A moment hierarchy for spins 1 on a 15-site fragment of the face-centred cubic lattice

All 15 sites have spin s = 1. H = Σ J Sᵢ·Sⱼ over 24 bonds:
J = 1 on 1–5, 1–7, 2–6, 2–9, 3–7, 3–10, 4–9, 4–11, 5–7, 5–8, 5–12, 6–8, 6–9, 6–13, 7–10, 7–12, 7–14, 8–10, 8–11, 9–11, 9–13, 9–15, 10–14, 11–15
It has 1.4×10⁷ states and 128 site symmetries. Enclose its ground-state energy E₀.

Bounds are rounded outwards (lower ones down, upper ones up). Gaps and percentages come from the printed bounds.

Luttinger–Tisza. As a matrix, J + diag(μ) ⪰ 0 for μ = 2 on {1…7,9…15} and 4 on {8}. Then H + ½Σ μSᵢ² is a sum of squares, and E₀ ≥ −½Σ μ s(s+1) = −½(14×2×2 + 4×2) ≥ −32.000. With s² instead, unentangled states have ⟨H⟩ ≥ −16.000.

Or split H into solvable pieces and their symmetry images, and add up the minima. S(A) sums the spins on the sites A:
  0.5 S₇·S(1,3,12,14) ≥ −0.5×1×(4 + 1) = −2.5; likewise S₉·S(2,4,13,15)
  0.5 S₈·S(5,6,10,11) ≥ −0.5×1×(4 + 1) = −2.5
  0.5 S₅·S(1,8,12) ≥ −0.5×1×(3 + 1) = −2; likewise S₆·S(2,8,13), S₁₀·S(3,8,14) and S₁₁·S(4,8,15)
  0.25 S(1,5,7)² ≥ 0 [8 images]
Pairs in several pieces get their full J: 2×0.5 = 1 on 1–5, 1–7, 5–7, 5–8 (and pairs equivalent by symmetry). Subtract the squares' s(s+1) terms, 6×2 = 12. So E₀ ≥ −2×2.5 − 2.5 − 4×2 − 12 = −27.5. Luttinger–Tisza's optimum would make 0.5 S₈·S(5,6,10,11) ≈ −4.0, below its minimum.

From above, couple spins of sizes a and b to c (a ⊗ b → c), step by step. In a coupled state Sᵢ acts as gᵢS(A) (projection theorem), with g = 1 at first. Joining A to B adds the energy K times the product S(A)·S(B), where K = Σ J gᵢgⱼ over the bonds between them:
  Align S(1,12) to 2: g = 1/2.
  Align S(2,4,13,15) to 4: g = 1/4.
  Align S(3,14) to 2: g = 1/2.
  Align S(6,11) to 2: g = 1/2.
  S(3,14) with S₁₀, 2 ⊗ 1 → 1: product (2 − 6 − 2)/2 = −3, K = 2×1×(1/2) = 1, energy −3; g scales by (6 − 3)/2 = 3/2 and −1/2.
  S(2,4,13,15) with S₉, 4 ⊗ 1 → 3: product (12 − 20 − 2)/2 = −5, K = 4×1×(1/4) = 1, energy −5; g scales by (20 − 5)/12 = 5/4 and −1/4.
  S(2,4,9,13,15) with S₈, 3 ⊗ 1 → 4: product (20 − 12 − 2)/2 = 3, K = 0, energy 0; g scales by (12 + 3)/20 = 3/4 and 1/4.
  S(1,12) with S(3,10,14), 2 ⊗ 1 → 3: product (12 − 6 − 2)/2 = 2, K = 0, energy 0; g scales by (6 + 2)/12 = 2/3 and 1/3.
  S(2,4,8,9,13,15) with S(6,11), 4 ⊗ 2 → 2: product (6 − 20 − 6)/2 = −10, K = 4×1×(15/64)×(1/2) + 2×1×(1/4)×(1/2) + 2×1×(−3/16)×(1/2) = 17/32, energy −5.3125; g scales by (20 − 10)/6 = 5/3 and −2/3.
  S(1,3,10,12,14) with S₇, 3 ⊗ 1 → 2: product (6 − 12 − 2)/2 = −4, K = 2×1×(1/3) + 2×1×(1/4) + 1×(−1/6) = 1, energy −4; g scales by (12 − 4)/6 = 4/3 and −1/3.
  S(1,3,7,10,12,14) with S(2,4,6,8,9,11,13,15), 2 ⊗ 2 → 4: product (20 − 6 − 6)/2 = 4, K = 1×(−2/9)×(5/12) = −5/54, energy −10/27; g scales by 1/2 and 1/2.
  S(1,2,3,4,6…15) with S₅, 4 ⊗ 1 → 3: product (12 − 20 − 2)/2 = −5, K = 2×1×(2/9) + 1×(−1/6) + 1×(5/24) = 35/72, energy −175/72.
So E₀ ≤ −3 − 5 − 5.3125 − 4 − 10/27 − 175/72 = −8689/432, with S = 3.

Matrix-product states of spin 3 keeping 10, 30, 100 and 143 multiplets (2 s) certify E₀ ≤ −21.556, −21.602, −21.603 and −21.603. From below, minimize ⟨H⟩ over moments that obey ⟨O†O⟩ ≥ 0 for O in a growing span of operators, and two commutator conditions that any ground state meets. Quadratics are Sᵢ·Sⱼ, Sᵢ×Sⱼ and the symmetric traceless tensors SᵢᵃSⱼᵇ (also with i = j). Gaps are relative to the best trial energy, −21.603:
  the identity and the 15 spins, which is Luttinger–Tisza with the best μ (16 moments, <0.1 s): E₀ ≥ −32.000, gap 48%
  + quadratics on the 24 bonds (120 moments, <0.1 s): E₀ ≥ −22.600, gap 4.6%
  + quadratics on 60 pairs within distance 2 (302 moments, 0.2 s): E₀ ≥ −21.855, gap 1.2%
  + quadratics on all 105 pairs (382 moments, 0.4 s): E₀ ≥ −21.818, gap 1.0%
  + ⟨[H, Sᵢ·Sⱼ×Sₖ]⟩ = 0 (382 moments, 0.3 s): E₀ ≥ −21.796, gap 0.89%
  + ⟨[O†, [H, O]]⟩ ≥ 0 (382 moments, 1 s): E₀ ≥ −21.768, gap 0.76%
  + Sᵢ(Sⱼ·Sₖ) and Sᵢ·Sⱼ×Sₖ on connected sites (1294 moments, 3 s): E₀ ≥ −21.634, gap 0.14%
So −1.4423 ≤ E₀/15 ≤ −1.4402. Entanglement gains at least −16 + 21.603 = 5.603, and the enclosure's width, 0.031, is 0.55% of that.

The quadratics gain 10.182 in reaching −21.818. That bound falls to −22.697 (9% of the gain lost) without Sᵢ·Sⱼ, falls to −26.046 (42% of the gain lost) without Sᵢ×Sⱼ and falls to −21.821 (under 1% of the gain lost) without the tensors.

Uncertified mean ⟨Sᵢ·Sⱼ⟩ in the last relaxation (trial state in brackets), for 80 of the 105 pairs:
  distance 1: −1.347 (−1.347) on 8 pairs like 1–5, −1.196 (−1.196) on 8 pairs like 1–7, 0.778 (0.782) on 4 pairs like 5–7, −1.100 (−1.097) on 4 pairs like 5–8
  distance 2: 0.821 (0.821) on 8 pairs like 1–3, 0.784 (0.784) on 8 pairs like 1–8, −0.683 (−0.688) on 8 pairs like 1–10
  distance 3: −0.667 (−0.672) on 16 pairs like 1–6
  distance 4: 0.653 (0.656) on 16 pairs like 1–2
The pieces' gap of 27% arises as the trial state's unrounded correlations give 0.5 S₇·S(1,3,12,14) ≈ −2.39 against −2.5, 0.5 S₈·S(5,6,10,11) ≈ −2.19 against −2.5, 0.5 S₅·S(1,8,12) ≈ −1.89 against −2 and 0.25 S(1,5,7)² ≈ 0.62 against 0.

With ⟨H⟩ at most the trial energy, quadratics and commutators certify that in any ground state ⟨Sᵢ·Sⱼ⟩, averaged over the 4 pairs like 5–7, is in [0.474, 0.841], out of [−2, 1]. Likewise 8.1 ≤ S(S+1) ≤ 14.9, so the total spin is 3.